Handy–Bessis bounds for the potential 1.2x³ + 0.6x² on −2 < x < 2

A particle is held in −2 < x < 2 by hard walls, where ψ = 0. It has H = ½p² + V, with V = 1.2x³ + 0.6x² and ħ = m = 1. V has a local minimum of 0 at x = 0; a local maximum of 0.0222 at x ≈ −0.333. Bound the lowest level, E₀.

Bounds, including derived ones, are rounded outwards (lower ones down, upper ones up). Widths and widening factors come from the printed numbers.

The lowest state has no node, so μₜ = ∫xᵗψ dx are the moments of a positive measure. For a test function h, (H − E)h = R with
  R = −0.5h″ + (1.2x³ + 0.6x² − E)h.
At E = E₀, ∫Rψ dx = −σ₋h(−2) − σ₊h(2), where σ₋ = 0.5|ψ′| at x = −2 and σ₊ = 0.5|ψ′| at x = 2. Taking h = xᵗ gives
  1.2μₜ₊₃ + 0.6μₜ₊₂ − Eμₜ − 0.5t(t − 1)μₜ₋₂ + σ₋·(−2)ᵗ + σ₊·2ᵗ = 0
With μ₀ = 1, in terms of E, μ₁, μ₂, μ₃ and μ₄,
  σ₊ = 0.5E + 0.25Eμ₁ − 0.3μ₂ − 0.75μ₃ − 0.3μ₄
  σ₋ = 0.5E − 0.25Eμ₁ − 0.3μ₂ − 0.45μ₃ + 0.3μ₄
  μ₅ = (5 − 20E + 12μ₂ + 5Eμ₂ + 24μ₃ − 3μ₄)/6
  μ₆ = (−5 + 20E + 30μ₁ − 40Eμ₁ − 12μ₂ − 5Eμ₂ + 10Eμ₃ + 51μ₄)/12

Their Hankel matrix must be positive, also when weighted by 4 − x². Where that fails, some h has R > 0 and is not negative at a wall, which the integral above forbids at E₀. At E = −0.7,
  h = x⁵ − 2x³ + 2x² − x + 6.1
  h″ = 20x³ − 12x + 4
  R = 1.2x⁸ + 0.6x⁷ − 2.4x⁶ + 1.9x⁵ − 4.68x³ + 5.06x² + 5.3x + 2.27
R is positive for −2 < x < 2, with minimum 0.24 at x ≈ −1.50. As h > 0 too, the local energy E + R/h exceeds E, and E₀ > −0.7 (Barta).
At E = 0.3,
  h = x⁷ − 7x⁵ + 5x⁴ + 4x³ − 10x² + 40x − 23
  h″ = 42x⁵ − 140x³ + 60x² + 24x − 20
  R = 1.2x¹⁰ + 0.6x⁹ − 8.4x⁸ + 1.5x⁷ + 7.8x⁶ − 28.5x⁵ + 40.5x⁴ + 65.2x³ − 40.8x² − 24x + 16.9
R is positive for −2 < x < 2, with minimum 1.3 at x ≈ −0.915. Here h(−2) = 1 and h(2) = 33, and h changes sign at x ≈ 0.650 and just inside the wall. Kept only where h < 0, so that hR < 0, the test function is a trial state of energy below E, so E₀ < 0.3.
The table has the best bounds found as more moments are used, each with an exactly checked h. Diagonalization guides the search for E. The interval's width is relative to the first excitation energy, E₁ − E₀ ≈ 1.44.

moments up to | matrix size | E₀ | width | seconds
x⁴ | 3 | ≥ −7.21 | — | 0.05
x⁶ | 4 | ≥ −1.30 | — | 0.06
x⁸ | 5 | [−0.61, 0.51] | 0.78 | 0.07
x¹⁰ | 6 | [−0.51, 0.13] | 0.44 | 0.08
x¹² | 7 | [−0.298, −0.233] | 0.045 | 0.09
x¹⁴ | 8 | [−0.290, −0.251] | 0.027 | 0.1
x¹⁶ | 9 | [−0.2691, −0.2630] | 0.0042 | 0.1
x²⁰ | 11 | [−0.26562, −0.26539] | 1.6×10⁻⁴ | 0.2
x²⁴ | 13 | [−0.2655246, −0.2655213] | 2.3×10⁻⁶ | 0.2
x²⁸ | 15 | [−0.26552269, −0.26552266] | 2.1×10⁻⁸ | 0.4

With moments up to x¹²: leaving out the matrix weighted by 4 − x² widens the interval to [−0.47, −0.233], by a factor of 3.6. Leaving out the sign of σ₋ and σ₊ widens the interval to [−0.298, −0.227], by a factor of 1.09.

Let E* be the lowest level for V = 0.6x³ + 0.6x². With test functions h,
  R = −0.5h″ + (0.6x³ + 0.6x² − E)h
  0.6μₜ₊₃ + 0.6μₜ₊₂ − Eμₜ − 0.5t(t − 1)μₜ₋₂ + σ₋·(−2)ᵗ + σ₊·2ᵗ = 0
  σ₊ = 0.5E + 0.25Eμ₁ − 0.3μ₂ − 0.45μ₃ − 0.15μ₄
  σ₋ = 0.5E − 0.25Eμ₁ − 0.3μ₂ − 0.15μ₃ + 0.15μ₄
  μ₅ = (5 − 20E + 12μ₂ + 5Eμ₂ + 12μ₃ − 3μ₄)/3
At E = 0.37,
  h = −x⁷ − 3x⁶ + 7x⁵ + 19x⁴ + 10x³ − 84x² − 88x + 226
  h″ = −42x⁵ − 90x⁴ + 140x³ + 228x² + 60x − 168
  R = −0.6x¹⁰ − 2.4x⁹ + 2.4x⁸ + 15.97x⁷ + 18.51x⁶ − 25.99x⁵ − 65.23x⁴ + 9.1x³ + 52.68x² + 2.56x + 0.38
R is positive for −2 < x < 2, with minimum 0.35 at x ≈ −0.0245. Also h > 0, so E* > 0.37.
At E = 0.7,
  h = x⁵ − 300x⁴ − 600x³ + 2300x² + 2400x − 4300
  h″ = 20x³ − 3600x² − 3600x + 4600
  R = 0.6x⁸ − 179.4x⁷ − 540x⁶ + 1019.3x⁵ + 3030x⁴ − 730x³ − 2390x² + 120x + 710
R is positive for −2 < x < 2, with minimum 190 at x ≈ 0.665. Here h(−2) = 68 and h(2) = 132, and h changes sign at x ≈ −1.98 and 1.13, so E* < 0.7.
Moments up to x²⁸ put E* in [0.43047135, 0.43047137], and E* − E₀ in [0.69599401, 0.69599406].